The best shape of cluster for the Hubbard model on the pyrochlore lattice at n = 1

Spin-½ electrons move on an infinite three-dimensional lattice with sites A, B, C and D in each cell. Each cell's bonds, with the far end's cell offset in brackets, are A–B, A–C, A–D, B–C, B–D, C–D, B–A(1,0,0), C–A(0,1,0), D–A(0,0,1), B–D(1,0,−1), B–C(1,−1,0), C–D(0,1,−1). Each site has six bonds.

  H = −Σ_bonds t T_ij + Σ_sites U d_i,

with T_ij = Σ_σ (c†_iσ c_jσ + h.c.), n_i = n_i↑ + n_i↓ and d_i = n_i↑ n_i↓. Here t = 1 and U = 8. There is n = 1 electron per site, and e is the ground-state energy per site.

Which of these clusters of seven sites gives the highest lower bound on e? Sites are named by position, so B100 is site B of cell (1,0,0).
  (a) A001 B001 B010 D010 A011 C100 D100
  (b) A001 B001 C001 A010 B010 C100 D100
  (c) A001 B001 C001 B010 D010 A011 B011
  (d) A001 B001 C001 A010 B010 D010 C100
  (e) A001 B001 C001 B010 D010 C100 D100
  (f) A001 B001 C001 A010 B010 D010 A011
  (g) A001 B001 C001 D001 B010 D010 A011
  (h) A010 B010 C010 D010 A011 C100 A110
  (i) A011 B011 C011 D011 C101 D110 A111

Bounds are rounded outwards (lower ones down, upper ones up), and a tiny safety margin can shift even round values. Gaps come from the printed numbers.

Averaging a ground state over the lattice's symmetries keeps its energy and gives equivalent terms equal means. All sites are equivalent. So if a cluster operator h has the same total coefficient, for each type of term, as one cell of H − μ Σ n_i, then 4e − 4μ = ⟨h⟩, which is at least the lowest level λ of h over all sectors of particle number and Sᶻ. Each bound has its own best μ, and a cluster's means refer to a mixture of the lowest states of h with the right density. A cell has twelve bonds, so with the sites numbered as listed, equal weights are:
cluster | bonds | shape | weight of a bond | of a site
(a) | 12 27 34 36 45 67 | path | 2 | 4/7
(b) | 12 13 23 27 45 56 67 | triangle, four dangling sites | 12/7 | 4/7
(c) | 12 13 23 35 36 45 56 67 | two triangles, two dangling sites | 3/2 | 4/7
(d) | 12 13 23 36 45 46 56 57 | two triangles, one dangling site | 3/2 | 4/7
(e) | 12 13 23 27 35 45 46 67 | triangle, 6-ring | 3/2 | 4/7
(f) | 12 13 23 36 37 45 46 56 67 | three triangles | 4/3 | 4/7
(g) | 12 13 14 23 24 34 36 37 56 67 | five triangles, one dangling site | 6/5 | 4/7
(h) | 12 13 14 23 24 26 27 34 45 67 | five triangles, one dangling site | 6/5 | 4/7
(i) | 12 13 14 23 24 25 26 27 34 56 57 67 | eight triangles | 1 | 4/7

Upper bounds come from trial states. Uncorrelated sites, filled at random so as to minimize just the on-site terms, have energy 0. A Hartree–Fock state in a doubled cell (local spins up to 0.44, hardly any net spin) gives e ≤ −0.4841. Separate rods holding 17/24 of the bonds, in matrix-product states of bond dimension 50, give e ≤ −0.4273. A gap is the distance from a lower bound to −0.4841, relative to the energy 0.4841 gained over the uncorrelated sites.

Each bound is at its best μ. N lists the particle numbers in one optimal mixture, with uncertified probabilities.
cluster | equal weights | optimized weights | gap | N | seconds
(a) | −2.4826 | −2.3015 | 375% | 7 | 1
(b) | −2.0716 | −1.5883 | 228% | 6 (0.071), 7 (0.859), 8 (0.068), others (0.002) | 6
(c) | −1.7878 | −1.4305 | 195% | 7 | 2
(d) | −1.7571 | −1.4838 | 207% | 6 (0.067), 7 (0.867), 8 (0.066) | 2
(e) | −1.9040 | −1.5547 | 221% | 7 | 2
(f) | −1.5106 | −1.3935 | 188% | 7 | 1
(g) | −1.2704 | −0.9521 | 97% | 6 (0.07), 7 (0.86), 8 (0.07) | 3
(h) | −1.2923 | −0.9423 | 95% | 6 (0.02), 7 (0.96), 8 (0.02) | 3
(i) | −0.9383 | −0.8528 | 76% | 7 | 0.7

Cluster (i) is best either way. Here a cluster with more bonds always gives the better optimized bound. Reweighting helps (b) most, by 0.4833.

The weights of (a), at μ = 3.99, round to
  h = −1.55(T_12 + T_45)/2 − 4.25(T_27 + T_34)/2 − 6.2(T_36 + T_67)/2 − 0.08(d_1 + d_5)/2 + 8.21(d_2 + d_4)/2 + 14.78(d_3 + d_7)/2 + 9.09 d_6 + 0.05(n_1 + n_5)/2 − 4.09(n_2 + n_4)/2 − 7.38(n_3 + n_7)/2 − 4.54 n_6.
With 0, 1, 2, … electrons the lowest levels are about 0.00, −8.84, −15.83, −20.00, −23.17, −24.58, −25.154, −25.166, −25.144, −24.56, −23.13, −19.96, −15.77, −8.77, 0.08. The proved minimum gives e ≥ [−25.1658 + 3.99 × 4]/4 ≥ −2.3015.

The weights of (h), at μ = 4.85, round to
  h = −3.8(T_12 + T_23)/2 − 1.4 T_13 − 3.13(T_14 + T_34)/2 − 2.08 T_24 − 1.24(T_26 + T_27)/2 − 0.23 T_45 − 0.12 T_67 + 10.14(d_1 + d_3)/2 + 13.49 d_2 + 7.33 d_4 + 0.02 d_5 + 1.02(d_6 + d_7)/2 − 6.82(n_1 + n_3)/2 − 7.5 n_2 − 4.47 n_4 + 0.01 n_5 − 0.62(n_6 + n_7)/2.
The levels are about 0.00, −10.63, −19.06, −21.02, −22.47, −23.00, −23.162, −23.172, −23.168, −22.95, −22.64, −21.44, −18.38, −14.29, −6.80. The proved minimum gives e ≥ [−23.1722 + 4.85 × 4]/4 ≥ −0.9431. A separate certificate, not shown, has less rounded coefficients, and its own minimum over all particle numbers gives −0.9423.

For (i), at μ = 4.35, h is the sum over rows of the coefficient times the average of the operators.
operators | equal share | mean at equal shares (uncertified) | optimized coefficient, rounded
T_ij, total −12:
  T_12, T_23, T_24, T_25, T_26, T_27 | 1/2 | 0.47 | −7.83
  T_13, T_14, T_34, T_56, T_57, T_67 | 1/2 | 0.56 | −4.17
d_i, total 32:
  d_1, d_3, d_4, d_5, d_6, d_7 | 6/7 | 0.07 | 15.72
  d_2 | 1/7 | 0.11 | 16.28
n_i, total −17.4:
  n_1, n_3, n_4, n_5, n_6, n_7 | 6/7 | 1.00 | −8.85
  n_2 | 1/7 | 1.00 | −8.55
The levels are about 0.00, −9.99, −14.98, −17.68, −20.05, −20.38, −20.71, −20.811, −20.64, −19.01, −17.35, −15.55, −13.75, −11.65, −2.80. The proved minimum gives e ≥ [−20.8111 + 4.35 × 4]/4 ≥ −0.8528. Equal weights let ⟨T_13⟩ exceed ⟨T_12⟩ by 0.09, and the optimum brings both to about 0.51.

The gap 0.3687 of (i) splits among the terms of H by the difference of their uncertified means:
term | coefficient per site | mean in the bound | in the best trial state | part of the gap
T_ij | −3 | 0.511 | 0.316 | 0.585
d_i | 8 | 0.085 | 0.058 | −0.216

Two shapes can share H, each adding its own λ. Pairing (i) with (a), (b), (c), (d), (e), (f), (g) or (h) gains nothing at this precision.

Result: −0.8528 ≤ e ≤ −0.4841, a gap of 76%. The lower bound comes from cluster (i), as worked above.

With U set to zero, the optimized bounds become (a) −3.9197, (b) −3.0001, (c) −2.9875, (d) −2.9343, (e) −3.0001, (f) −2.9343, (g) −2.0001, (h) −2.0001 and (i) −2.0001, so now (g), (h) and (i) tie for best.